Counting the levels of a power-law potential

In the continuum in three dimensions, H = −∇² + V(r) (ħ = 1, mass ½), with V(r) = r⁵. For E = 35, 23 and 13, limit the number N(ℓ) of levels below E with angular momentum ℓ, and the total Σ(2ℓ + 1)N(ℓ).

Limits and their constants are rounded outwards to the digits shown (lower ones down, upper ones up), before being turned into whole counts. The tables' limits and the percentages come from the printed numbers.

In t = ln r, N(ℓ) counts the levels of −d²/dt² − q below −λ², where λ = ℓ + ½ and q = r²(E − V). At E = 35, q = 35r² − r⁷, which peaks at r ≈ 1.6 and vanishes at 2.04. As q ≤ 62.8 ≤ 8.5², only ℓ ≤ 7 can count (Hardy). Each nodal interval needs its own share of ∫q₊^p dt, where q₊ = max(q, 0) (Bargmann for p = 1, otherwise Glaser–Martin–Grosse–Thirring):
∫q₊ dt ≈ 51.825, times 1/2, gives N ≤ 25.92/λ
∫q₊² dt ≈ 2089.0, times 3/16, gives N ≤ 391.7/λ³
∫q₊⁴ dt ≈ 5516700, times 945/8192, gives N ≤ 636400/λ⁷
∫√q₊ dt ≈ 10.788, times 2/π, gives N ≤ 6.87, as V is monotonic (Calogero–Cohn)
Solvable wells in t, with y ∝ r^b, give both limits. Morse's c + A(2y − y²) has ⌈(√A − √(λ² − c))/|b| − ½⌉ levels. A negative count means none. Interval arithmetic proves:
(a) Aimed at ℓ = 0, y = (r/1.6)⁴ allows q ≥ 62(2y − y²), so N ≥ ⌈1.468 − λ/4⌉.
(b) Aimed at ℓ = 5, y = (r/1.6)³ allows q ≤ 11.58 + 53(2y − y²), so N ≤ ⌈1.927 − √(λ² − 11.58)/3⌉ for λ² > 11.58.
(c) Aimed at ℓ = 0, y = (r/1.6)² allows q ≤ 64(2y − y²), so N ≤ ⌈3.500 − λ/2⌉.
The table has the three integral limits that depend on λ, which are to be rounded down, and the lettered ones, which are to be rounded up. Then come the range that all the limits prove, Calogero and Cohn's included, and the true N from a validated node count.
ℓ | p=1 | p=2 | p=4 | (a) | (b) | (c) | proved | N
0 | 51.9 | 3140 | 81500000 | 1.34 | none | 3.25 | 2–4 | 3
1 | 17.3 | 117 | 37300 | 1.09 | none | 2.75 | 2–3 | 3
2 | 10.4 | 25.1 | 1050 | 0.84 | none | 2.25 | 1–3 | 2
3 | 7.41 | 9.14 | 98.92 | 0.59 | 1.66 | 1.75 | 1–2 | 2
4 | 5.76 | 4.30 | 17.1 | 0.34 | 0.95 | 1.25 | 1 | 1
5 | 4.72 | 2.36 | 4.19 | 0.09 | 0.49 | 0.75 | 1 | 1
6 | 3.99 | 1.43 | 1.30 | −0.16 | 0.09 | 0.25 | 0–1 | 1
7 | 3.46 | 0.93 | 0.48 | −0.41 | −0.30 | −0.25 | 0 | 0
The total, 69, is bracketed by 2 + 6 + 5 + 7 + 9 + 11 = 40 and 4 + 9 + 15 + 14 + 9 + 11 + 13 = 75. For ℓ ≤ 7, Bargmann alone allows 374, and all the integrals 167. Numerically, as λ rises from ½, N drops at λ ≈ 1.92, 4.17 and 6.62. These have Σλ ≈ 12.71 and Σλ³ ≈ 369.7, which are 49% and 94% of their Lieb–Thirring limits, 25.92 and 391.7.

At E = 23, q = 23r² − r⁷, which peaks at r ≈ 1.5 and vanishes at 1.87. As q ≤ 34.89 ≤ 6.5², only ℓ ≤ 5 can count. The integrals are about 28.791, 644.73, 525503 and 8.0405, so N ≤ 14.40/λ, 120.9/λ³, 60630/λ⁷ and 5.12.
(a) Aimed at ℓ = 0, y = (r/1.4)⁴ allows q ≥ 34(2y − y²), so N ≥ ⌈0.957 − λ/4⌉.
(b) Aimed at ℓ = 4, y = (r/1.5)³ allows q ≤ 7.53 + 29(2y − y²), so N ≤ ⌈1.296 − √(λ² − 7.53)/3⌉ for λ² > 7.53.
(c) Aimed at ℓ = 0, y = (r/1.4)² allows q ≤ 36(2y − y²), so N ≤ ⌈2.500 − λ/2⌉.
ℓ | p=1 | p=2 | p=4 | (a) | (b) | (c) | proved | N
0 | 28.8 | 968 | 7770000 | 0.83 | none | 2.25 | 1–3 | 2
1 | 9.60 | 35.9 | 3550 | 0.58 | none | 1.75 | 1–2 | 2
2 | 5.76 | 7.74 | 99.4 | 0.33 | none | 1.25 | 1–2 | 1
3 | 4.12 | 2.82 | 9.43 | 0.08 | 0.58 | 0.75 | 1 | 1
4 | 3.20 | 1.33 | 1.63 | −0.17 | 0.11 | 0.25 | 0–1 | 1
5 | 2.62 | 0.73 | 0.40 | −0.42 | −0.29 | −0.25 | 0 | 0
The total, 29, is bracketed by 1 + 3 + 5 + 7 = 16 and 3 + 6 + 10 + 7 + 9 = 35.

At E = 13, q = 13r² − r⁷, which peaks at r ≈ 1.3 and vanishes at 1.67. As q ≤ 15.7 ≤ 4.5², only ℓ ≤ 3 can count. The integrals are about 12.953, 130.49, 21527 and 5.3931, so N ≤ 6.477/λ, 24.47/λ³, 2484/λ⁷ and 3.44.
(a) Aimed at ℓ = 0, y = (r/1.3)⁴ allows q ≥ 15(2y − y²), so N ≥ ⌈0.468 − λ/4⌉.
(b) Aimed at ℓ = 0, y = (r/1.3)^(5/2) allows q ≤ 0.22 + 19(2y − y²), so N ≤ ⌈1.244 − 2√(λ² − 0.22)/5⌉.
ℓ | p=1 | p=2 | p=4 | (a) | (b) | proved | N
0 | 12.96 | 196 | 318000 | 0.34 | 1.18 | 1–2 | 1
1 | 4.32 | 7.26 | 146 | 0.09 | 0.68 | 1 | 1
2 | 2.60 | 1.57 | 4.07 | −0.16 | 0.27 | 0–1 | 1
3 | 1.86 | 0.58 | 0.39 | −0.41 | −0.14 | 0 | 0
The total, 9, is bracketed by 1 + 3 = 4 and 2 + 3 + 5 = 10.